Local-energy lower bounds in the Pᵉ sector of charges −3, −1, +4 with masses 6, 1, 12

Particles 1, 2 and 3 have charges −3, −1, +4 and masses 6, 1, 12, and move in continuous space. With ħ = 1,
H = p₁²/12 + p₂²/2 + p₃²/24 − 12/r₁ − 4/r₂ + 3/r₁₂,
where r₁ and r₂ are measured from particle 3 and p₃ = −p₁ − p₂.
The Pᵉ sector has L = 1 and even parity. It has no s orbitals, so its continuum starts at E∞ = −72, the 2p energy of the pair (1, 3), whose reduced mass is 4. Bound the bottom E₁ of its spectrum from below without knowing any higher level, with gaps relative to the binding energy B = E∞ − E₁.

Bounds and the final range are rounded outwards (lower ends down, upper ends up). Gaps come from the printed numbers.

Barta's inequality. Every function of the sector with L_z = 1 is A times a function of r₁, r₂, r₁₂, with wⱼ = xⱼ + iyⱼ and A = w₁z₂ − z₁w₂. Take φ = N exp(−S) with N = A, which needn't be normalizable. Writing ψ = φf gives ⟨H⟩ = ∫ |φ|² Σᵢ|∇ᵢf|²/(2mᵢ) + ⟨Hφ/φ⟩, so E₁ is at least the infimum of the local energy Hφ/φ = V + Σᵢ(ΔᵢS − |∇ᵢS|² + 2∇ᵢS·∇ᵢN/N)/(2mᵢ), as the kinetic energy annihilates N. The poles of the potential V cancel if S's slope in each distance is exactly that pair's reduced mass times its attraction, divided by 1 plus the order of N's zero where that pair meets, here 4 × 12/2, (12/13) × 4/2 and −(6/7) × 3/2. That gives S₀ = 24r₁ + (24/13)r₂ − (9/7)r₁₂ and, with θᵢ the angle at particle i,
Hφ/φ = −27231/364 + (36/7) cos θ₁ + (216/91) cos θ₂ − (48/13) cos θ₃.
This is least on a straight line, since a stationary triangle would need all three cosines' coefficients to share a strict sign. With particle 1, 2 or 3 in the middle it is −29583/364, −27567/364 or −23151/364, so E₁ ≥ −29583/364. Dropping the repulsion and p₃² gives −110, which is worse. From above, 111 Hylleraas terms give E₁ ≤ −72.1185, which sets the scale B ≈ 0.1185.

Cubic corrections. Take S = S₀ + P/(ℓ² + r₁² + r₂²) with ℓ = 0.1, where the cubic P leaves those slopes unchanged wherever two particles meet. Hφ/φ is concave in P, so the best P solves a convex problem. Its terms were dropped one at a time, always the one least missed on a sample of triangles. The table admits them in the reverse order, and gives the best bound so far:
term added | E₁ ≥ | gap/B
r₂(r₁² − r₁₂²) | −29583/364 | 77
r₂² | −78.92 | 57
r₁³ | −73.21 | 9.2
[r₁r₂(r₁ + r₂ − r₁₂) + r₁₂(r₁² + r₂²)/2] | −73.114 | 8.4
r₂³ | −72.64 | 4.4
r₁₂³ | −72.532 | 3.5
r₁(r₂² − r₁₂²) | −72.302 | 1.5
r₁² | −72.1455 | 0.23
r₁₂(r₁² − r₂²) | −72.1443 | 0.22
r₁₂² | −72.1411 | 0.19
With all the terms, ℓ = 0.3 gives −72.1796, ℓ = 0.7 gives −72.463 and ℓ = 2 gives −74.

Certificates. Clearing denominators turns Hφ/φ − E into a polynomial of degree 11, and its Bernstein coefficients are checked to be nonnegative on boxes of size and shape that cover all triangles, however large. With P's coefficients rounded, which can cost a little,
P = 0.058r₂² − 2r₁³ − 0.89r₂(r₁² − r₁₂²) proves E₁ ≥ −73.22;
P = 0.02473r₂² − 1.866r₁³ − 1.048r₂³ − 0.4734r₁₂³ − 0.4929r₁(r₂² − r₁₂²) − 1.244r₂(r₁² − r₁₂²) + 0.9346[r₁r₂(r₁ + r₂ − r₁₂) + r₁₂(r₁² + r₂²)/2] proves E₁ ≥ −72.305. On a few triangles, the local energy of S₀ compares as follows with that for the last P, whose three parts use the unrounded slopes:
r₁, r₂, r₁₂ | Hφ/φ for S₀ | S's three slopes | V | terms linear in S | quadratic term | Hφ/φ
0.03, 0.06, 0.03 | −81.27 | 23.7, 1.54, −0.975 | −366.67 | 373.66 | −77.31 | −70.32
0.03, 0.15, 0.12 | −81.27 | 23.9, 0.969, −0.249 | −401.667 | 406.540 | −74.426 | −69.553
0.03, 0.15, 0.18 | −63.60 | 23.8, 1.28, −0.291 | −410.00 | 408.22 | −67.78 | −69.56
0.06, 0.03, 0.03 | −75.73 | 22.9, 1.91, −1.07 | −233.33 | 241.78 | −69.53 | −61.08
0.09, 0.12, 0.15 | −69.83 | 22.8, 1.78, −0.469 | −146.67 | 145.74 | −64.86 | −65.79
0.12, 0.15, 0.03 | −81.27 | 22.8, 1.53, −0.990 | −26.67 | 41.14 | −72.22 | −57.75
0.15, 0.06, 0.12 | −73.20 | 22.0, 2.30, −0.760 | −121.67 | 140.52 | −64.38 | −45.53
0.18, 0.24, 0.3 | −69.83 | 22.4, 1.68, −0.223 | −73.3333 | 71.7664 | −63.5945 | −65.1614

What holds the cubic bound down at ℓ = 0.1. The dual optimum (uncertified) is a distribution over the triangles where Hφ/φ is least. Each row merges nearby triangles and shows the heaviest:
weight | r₁, r₂, r₁₂
81% | infinitely large, as ≈ 0 : 1.00 : 1.00 (flat)
17% | 0.103, 0.774, 0.799
2% | 0.094, 0.509, 0.415 (flat)
< 1% | all others

Higher degrees. Take S = S₀ + P/(ℓ² + r₁² + r₂²)ⁿ, with P of degree 2n + 1 and ℓ from a coarse scan:
n | coefficients | ℓ | E₁ ≥ | gap/B | seconds
1 | 10 | 0.1 | −72.1411 | 0.19 | 1
2 | 40 | 2 | −72.245 | 1.1 | 20
3 | 98 | 4 | −72.291 | 1.5 | 90
n = 2 gains nothing. That reflects the search and its choice of ℓ, since at equal ℓ its functions include those of lower n.
n = 3 gains nothing. That reflects the search and its choice of ℓ, since at equal ℓ its functions include those of lower n.
So −72.1411 ≤ E₁ ≤ −72.1185. The binding energy lies between 0.1185 and 0.1411.